Proving Temple's hypothesis for ¹A₁, ³B₂ and ¹B₂ in He₂H₂⁴⁺ (cis chain, R = 1.5 bohr)

Two electrons move in the continuum around fixed nuclei: H(1), He(1), He(2) and H(2) form a chain with bonds R, bond angles of 120° and a dihedral angle of 0°, where R = 1.5. In atomic units Ĥ = h₁ + h₂ + 1/r₁₂, with h = −∇²/2 − 1/r_H(1) − 2/r_He(1) − 2/r_He(2) − 1/r_H(2). Energies omit the nuclear repulsion, 2·2/1.5 + 4/1.5 + 2·2/2.598 + 1/3 ≈ 7.206. The point group is C2v, with H(1) at (0, −1.50, 0.87), He(1) at (0, −0.75, −0.43), He(2) at (0, 0.75, −0.43) and H(2) at (0, 1.50, 0.87). In each of the sectors ¹A₁ (totally symmetric), ³B₂ (transforming like y) and ¹B₂, the levels are E₀ ≤ E₁ ≤ …, with each multiplet counted once. How much repulsion must a bound on E₁ keep for Temple's inequality to bound E₀?

Bounds are rounded outwards (lower ones and ρ down, upper ones up). Gaps and widths come from the printed numbers, and the gaps are rounded up.

For a normalized ψ of K symmetrized correlated Gaussians, λ = ⟨Ĥ⟩ is an upper bound and r = (Ĥ − λ)ψ is the residual. If λ < ρ ≤ E₁, then (Ĥ − E₀)(Ĥ − ρ) ≥ 0, which gives Temple's E₀ ≥ λ − ‖r‖²/(ρ − λ). Even with half its kinetic energy, h is certified to stay above −7.2. So with T the electrons' kinetic energy and any s > 0, Ĥ + c ≥ (T + s)/2 for c = 14.4 + s/2. Dividing the product by Ĥ + c discounts the residual's short wavelengths, and gives the weighted bound E₀ ≥ λ − μ(ρ + c)/(ρ − λ) for a certified μ ≥ 2⟨r|(T + s)⁻¹|r⟩. Both norms are rounded up far enough to cover the rounding of λ.

The states of h below −0.92 are counted by the eigenvalues above 1 of its Birman–Schwinger kernel. Expanding that in 2024 Sturmians, with a bound on the rest, shows that eigenvalue number 28 is at most 0.972, so there are only 27: 11×a₁ + 7×b₂ + 6×b₁ + 3×a₂. Gaussian orbitals |i⟩ approximate those, and 2×b₁ + 4×a₁ + 3×b₂ + a₂ more, marked °, allow for correlation. Bounds on their residuals prove h ≥ Σ eᵢ|i⟩⟨i| − 0.92(1 − P), where P projects on all 37. These are the main ones used below, with their radius about the centre of charge, their mean inverse distance from each kind of centre (which shows where they sit) and their e:

orbital | √⟨r²⟩ | ⟨1/r_H(1)⟩ | ⟨1/r_He(1)⟩ | e
1a₁ | 1.05 | 0.54 | 1.38 | −4.698
1b₂ | 1.24 | 0.57 | 1.39 | −3.906
2a₁ | 1.68 | 0.74 | 0.67 | −2.784
2b₂ | 2.0 | 0.85 | 0.65 | −2.361
3a₁ | 2.1 | 0.53 | 0.65 | −2.184
4a₁ | 2.1 | 0.44 | 0.64 | −1.939
3b₂ | 2.7 | 0.39 | 0.54 | −1.690
4b₂ | 3.3 | 0.42 | 0.39 | −1.215
5b₂ | 3.6 | 0.37 | 0.36 | −1.167
8b₂° | 2.6 | 0.55 | 0.91 | −0.505

Without repulsion a configuration has its bare energy, the sum of its e. A state with an electron outside P is only known to lie above −4.698 − 0.92 = −5.618, a ceiling on every bound from these orbitals. Bazley's projection restores part of the repulsion: by Cauchy–Schwarz, 1/r₁₂ is at least the operator that is (Q r₁₂ Q)⁻¹ on a set Q of configurations and 0 elsewhere, so that replacement lowers every level. A bound is set either by an eigenvalue of the matrix inside Q or by something left outside. Q starts from the lowest two configurations. Each later step adds the lowest one outside if that holds the bound down, and otherwise the one that gains most at that step. The first few give a certificate: with their bare energies D on a diagonal and a rounded matrix M ≥ Q r₁₂ Q, completing squares in D + M⁻¹ − x leaves as many negative ones as there are eigenvalues below x. That is done with the exact M⁻¹ and shown rounded, without terms under 0.0005, and rounding M and x can leave it a little below the table's row for the same configurations. The conclusions use each table's last row, and not these short certificates. Each table also shows how far below λ the two bounds on E₀ fall with that ρ, rounded up.

¹A₁ has 15·16/2 (a₁⊗a₁) + 10·11/2 (b₂⊗b₂) + 8·9/2 (b₁⊗b₁) + 4·5/2 (a₂⊗a₂) = 221 configurations. With K = 256 (83 s), λ = −8.4554294, ‖r‖² = 0.0772, s = 2, c = 15.4 and μ = 3.27×10⁻⁶.

added to Q | its bare energy | ρ set by | ρ | ρ − λ | Temple gap | weighted gap
nothing |  | (1b₂)² | −7.812 | 0.6434294 | 0.120 | 0.0000386
(1a₁)² | −4.698 − 4.698 = −9.396 | (1b₂)² | −7.812 | 0.6434294 | 0.120 | 0.0000386
(1b₂)² | −3.906 − 3.906 = −7.812 | 1a₁ 2a₁ | −7.482 | 0.9734294 | 0.0794 | 0.0000266
1a₁ 2a₁ | −4.698 − 2.784 = −7.482 | Q's matrix | −7.073 | 1.3824294 | 0.0559 | 0.0000197
1b₂ 2b₂ | −3.906 − 2.361 = −6.267 | Q's matrix | −7.059 | 1.3964294 | 0.0553 | 0.0000196
1b₂ 3b₂ | −3.906 − 1.690 = −5.596 | Q's matrix | −7.048 | 1.4074294 | 0.0549 | 0.0000195
1a₁ 4a₁ | −4.698 − 1.939 = −6.637 | Q's matrix | −7.041 | 1.4144294 | 0.0546 | 0.0000194
all 221 |  | Q's matrix | −6.966 | 1.4894294 | 0.0519 | 0.0000186

Dropping the repulsion already gives ρ > λ. For the first three, with x = −7.073:

rows of M | rows of M⁻¹, to four decimals | diagonal of D + M⁻¹ − x
1.264  −0.372  −0.178 | 0.8624  0.2069  0.0739 | −1.4606
−0.372  1.518  0.092 | 0.2069  0.7104  −0.0157 | −0.0286
−0.178  0.092  1.819 | 0.0739  −0.0157  0.5578 | 0.1488

The quadratic form is about −1.461(v₁ − 0.142v₂ − 0.051v₃)² + 0.153(v₃ − 0.034v₂)² + 0.0005v₂². Outside Q nothing is below 1a₁ 3a₁ at −6.882, so E₁ ≥ −7.073.

³B₂ has 15·10 (a₁⊗b₂) + 8·4 (b₁⊗a₂) = 182 configurations. With K = 256 (80 s), λ = −7.9791323, ‖r‖² = 0.0769, s = 2, c = 15.4 and μ = 2.78×10⁻⁶.

added to Q | its bare energy | ρ set by | ρ | ρ − λ | Temple gap | weighted gap
nothing |  | 1a₁ 2b₂ | −7.059 | 0.9201323 | 0.0836 | 0.0000253
1a₁ 1b₂ | −4.698 − 3.906 = −8.604 | 1a₁ 2b₂ | −7.059 | 0.9201323 | 0.0836 | 0.0000253
1a₁ 2b₂ | −4.698 − 2.361 = −7.059 | 1b₂ 2a₁ | −6.690 | 1.2891323 | 0.0597 | 0.0000188
1b₂ 2a₁ | −3.906 − 2.784 = −6.690 | Q's matrix | −6.601 | 1.3781323 | 0.0559 | 0.0000178
1a₁ 8b₂° | −4.698 − 0.505 = −5.203 | Q's matrix | −6.596 | 1.3831323 | 0.0556 | 0.0000177
1a₁ 4b₂ | −4.698 − 1.215 = −5.913 | Q's matrix | −6.589 | 1.3901323 | 0.0554 | 0.0000177
1a₁ 5b₂ | −4.698 − 1.167 = −5.865 | Q's matrix | −6.584 | 1.3951323 | 0.0552 | 0.0000176
all 182 |  | Q's matrix | −6.566 | 1.4131323 | 0.0545 | 0.0000174

Dropping the repulsion already gives ρ > λ. For the first three, with x = −6.602:

rows of M | rows of M⁻¹, to four decimals | diagonal of D + M⁻¹ − x
1.779  −0.194  0.171 | 0.5710  0.0450  −0.0416 | −1.4310
−0.194  2.204  −0.276 | 0.0450  0.4651  0.0590 | 0.0081
0.171  −0.276  2.046 | −0.0416  0.0590  0.5002 | 0.4122

The quadratic form is about −1.431(v₁ − 0.031v₂ + 0.029v₃)² + 0.413(v₃ + 0.139v₂)² + 0.0014v₂². Outside Q nothing is below 1a₁ 3b₂ at −6.388, so E₁ ≥ −6.602, against the table's −6.601.

¹B₂ has 15·10 (a₁⊗b₂) + 8·4 (b₁⊗a₂) = 182 configurations. With K = 256 (78 s), λ = −7.4272006, ‖r‖² = 0.101, s = 2, c = 15.4 and μ = 6.39×10⁻⁶.

added to Q | its bare energy | ρ set by | ρ | ρ − λ | Temple gap | weighted gap
nothing |  | 1a₁ 2b₂ | −7.059 | 0.3682006 | 0.275 | 0.0001448
1a₁ 1b₂ | −4.698 − 3.906 = −8.604 | 1a₁ 2b₂ | −7.059 | 0.3682006 | 0.275 | 0.0001448
1a₁ 2b₂ | −4.698 − 2.361 = −7.059 | 1b₂ 2a₁ | −6.690 | 0.7372006 | 0.138 | 0.0000755
1b₂ 2a₁ | −3.906 − 2.784 = −6.690 | Q's matrix | −6.581 | 0.8462006 | 0.120 | 0.0000666
1a₁ 8b₂° | −4.698 − 0.505 = −5.203 | Q's matrix | −6.574 | 0.8532006 | 0.119 | 0.0000662
1a₁ 4b₂ | −4.698 − 1.215 = −5.913 | Q's matrix | −6.567 | 0.8602006 | 0.118 | 0.0000657
1a₁ 5b₂ | −4.698 − 1.167 = −5.865 | Q's matrix | −6.561 | 0.8662006 | 0.117 | 0.0000653
all 182 |  | Q's matrix | −6.540 | 0.8872006 | 0.114 | 0.0000639

Dropping the repulsion already gives ρ > λ. For the first three, with x = −6.582:

rows of M | rows of M⁻¹, to four decimals | diagonal of D + M⁻¹ − x
1.035  −0.245  −0.041 | 0.9973  0.1231  0.0496 | −1.0247
−0.245  2.170  −0.460 | 0.1231  0.5001  0.1196 | 0.0231
−0.041  −0.460  1.966 | 0.0496  0.1196  0.5377 | 0.4297

The quadratic form is about −1.025(v₁ − 0.120v₂ − 0.048v₃)² + 0.432(v₃ + 0.291v₂)² + 0.0014v₂². Outside Q nothing is below 1a₁ 3b₂ at −6.388, so E₁ ≥ −6.582, against the table's −6.581.

Below, E₀ is enclosed by λ and the smallest gap. Separate Ritz calculations bound E₁ from above. The width of E₀'s enclosure is given relative to the ionization energy (the ion's ground energy, from a separate trial function, less this level's upper bound: −4.694 + 8.455 = 3.761 for ¹A₁, −4.694 + 7.979 = 3.285 for ³B₂, −4.694 + 7.427 = 2.733 for ¹B₂).

sector | leading configurations of E₀ → E₁ (uncertified) | E₀ | width | E₁ | E₁ − E₀
¹A₁ | (1a₁)² (94%) → (1b₂)² (85%) | [−8.4554480, −8.4554294] | 0.00049% | [−6.966, −6.896] | [1.489, 1.560]
³B₂ | 1a₁ 1b₂ (99%) → 1a₁ 2b₂ (96%) | [−7.9791497, −7.9791323] | 0.00053% | [−6.566, −6.548] | [1.413, 1.432]
¹B₂ | 1a₁ 1b₂ (93%) → 1a₁ 2b₂ (82%) | [−7.4272645, −7.4272006] | 0.0023% | [−6.54, −6.509] | [0.887, 0.919]

The second Ritz value of ψ's Gaussians, −6.544 in ³B₂ and −6.505 in ¹B₂, is above E₁ and would be a false ρ. The lowest triplet is ³B₂, as the same methods give ³A₁ ≥ −6.949, ³B₁ ≥ −6.572 and ³A₂ ≥ −6.010.